Classical spins with pseudo-dipolar terms on the kagome lattice, with J₁ and P₂

The infinite kagome lattice consists of the integer points (x, y) with x and y not both even, with metric R² = x² + xy + y². Each site has a classical unit vector S in three dimensions, and each pair of class 1 has the energy J₁ S·S′ and each pair of class 2 has the energy P₂(n·S)(n·S′). For the separation (x, y) from S to S′, n is the shortest integer vector along (x + y, −x, −y).

class | R² | example | pairs per site
1 | 1 | (1,0) to (0,1) | 2
2 | 3 | (−1,0) to (0,1) | 2

Bound the ground-state energy per site, E₀, for (J₁, P₂) = (−1, 2), (−1, −2), (5, 1) and (5, −2).

Decimal bounds are rounded outwards (lower ones down, upper ones up). Gaps come from the printed bounds.

The Luttinger–Tisza method relaxes |S| = 1 on every site to ⟨|S|²⟩ = 1 on average. The energy is then a quadratic form in Fourier modes, so E₀ ≥ min λ(k), where λ is the lowest eigenvalue of Λ = ½ Σ M e^(ik·r), summed over the separations r from one sublattice to another, with M the matrix of a bond S·MS′. Here k·r = ux + vy, and the sublattices are those of (0,1), (1,0) and (1,1). The nonzero upper entries are
Λ(1x,2x) = J₁ cos(u−v) + 4P₂ cos(u+v)
Λ(1x,2y) = Λ(1x,2z) = Λ(1y,2x) = Λ(1z,2x) = −2P₂ cos(u+v)
Λ(1x,3x) = Λ(1y,3y) = J₁ cos u + P₂ cos(u−2v)
Λ(1x,3y) = Λ(1y,3x) = P₂ cos(u−2v)
Λ(1x,3z) = Λ(1y,3z) = Λ(1z,3x) = Λ(1z,3y) = −2P₂ cos(u−2v)
Λ(1y,2y) = Λ(1z,2z) = J₁ cos(u−v) + P₂ cos(u+v)
Λ(1y,2z) = Λ(1z,2y) = P₂ cos(u+v)
Λ(1z,3z) = J₁ cos u + 4P₂ cos(u−2v)
Λ(2x,3x) = Λ(2z,3z) = J₁ cos v + P₂ cos(2u−v)
Λ(2x,3y) = Λ(2y,3x) = Λ(2y,3z) = Λ(2z,3y) = −2P₂ cos(2u−v)
Λ(2x,3z) = Λ(2z,3x) = P₂ cos(2u−v)
Λ(2y,3y) = J₁ cos v + 4P₂ cos(2u−v)

Symmetric points of the zone, with some exact eigenvalues, are:
k₁ = (0°, 0°): −J₁ − 9P₂, −J₁ (×2), 2J₁, 3P₂ − J₁, and four more
k₂ = (90°, 0°): J₁ − 6P₂, −J₁ (×2), 0 (×3), J₁ (×2), 6P₂ − J₁
k₃ = (−60°, 60°): (J₁ − 18P₂)/2, −J₁, J₁/2 (×2), (J₁ + 6P₂)/2, and four more

For (−1, 2), the largest singular value of M is 1 in class 1 and 12 in class 2, so term by term E₀ ≥ −2·1 − 2·12 = −26.
In floating point, λ = −17, −13, −37/2 at the symmetric points. The least found is −37/2, at k₃. A grid of N steps along each reciprocal period misses at most B(2π/N)²/8, where B sums bounds on Λ's second derivatives in those phases. With B = 73/2, the grids N = 8, 64, 8192 (refined only where needed, in interval arithmetic) have the least λ = −17.6251, −18.4855, −18.5000, and so prove E₀ ≥ −20.5, −18.530, −18.5001, in 0.2 s.
Coplanar spins with periods (2,2), (−2,4), pointing along [−1,1,0] at (1,0), (1,2); [1,0,−1] at (0,1), (2,1); [0,1,−1] at (1,1); [1,−1,0] at (3,0); [−1,0,1] at (0,3); [0,−1,1] at (3,1), (1,3), have energies per site, coupling by coupling, of (−1/3, −18) and E = −55/3. So −18.5001 ≤ E₀ ≤ −55/3. Relative to the size of the upper bound, the gaps were 42% (terms) and 0.91% (Luttinger–Tisza).

For (−1, −2), the largest singular value of M is 1 in class 1 and 12 in class 2, so term by term E₀ ≥ −2·1 − 2·12 = −26.
Here λ = −15.5934, −11, −12.9511 at the symmetric points. The least found is −15.5934, at k₁. With B = 73/2, the grids N = 8, 64, 8192 each have the least λ = −15.59339, and so prove E₀ ≥ −18.5, −15.638, −15.5934, in 0.2 s.
Nearly coplanar spins with periods (2,0), (0,2), pointing along [1565,−1187,−378] at (1,0); [1565,−378,−1187] at (0,1); [1633,−816,−816] at (1,1), have energies (−1.83526, −13.16000) and E ≤ −14.9952. So −15.5934 ≤ E₀ ≤ −14.9952. The gaps were 73% (terms) and 4.0% (Luttinger–Tisza).

For (5, 1), the largest singular value of M is 5 in class 1 and 6 in class 2, so term by term E₀ ≥ −2·5 − 2·6 = −22.
Here λ = −14, −5, −13/2 at the symmetric points. The least found is −14, at k₁. With B = 41/2, the grids N = 8, 64, 8192 each have the least λ = −14, and so prove E₀ ≥ −15.6, −14.025, −14.0001.
Coplanar spins with periods (2,0), (0,2), pointing along [1,−1,0] at (1,0); [−1,0,1] at (0,1); [0,1,−1] at (1,1), have energies (−5, −9) and E = −14. So −14.0001 ≤ E₀ ≤ −14. The gaps were 57% (terms) and 0.00071% (Luttinger–Tisza, all from the grid and rounding).

For (5, −2), the largest singular value of M is 5 in class 1 and 12 in class 2, so term by term E₀ ≥ −2·5 − 2·12 = −34.
Here λ = −11, −17, −18.3412 at the symmetric points. The least found is −18.3822, at k = (117.4°, 54.8°). With B = 77/2, the grids N = 8, 64, 8192 have the least λ = −18.2554, −18.3792, −18.3822, and so prove E₀ ≥ −21.3, −18.426, −18.3823, in 0.4 s. The eigenvector there would need |S|² = (0.530, 1.235, 1.235) on the sublattices.
Coplanar spins, optimized in the 9-site cell with periods (2,2), (−2,4) (directions not listed), have energies (−4.82508, −13.16360) and E ≤ −17.9886. So −18.3823 ≤ E₀ ≤ −17.9886. The gaps were 89% (terms) and 2.2% (Luttinger–Tisza).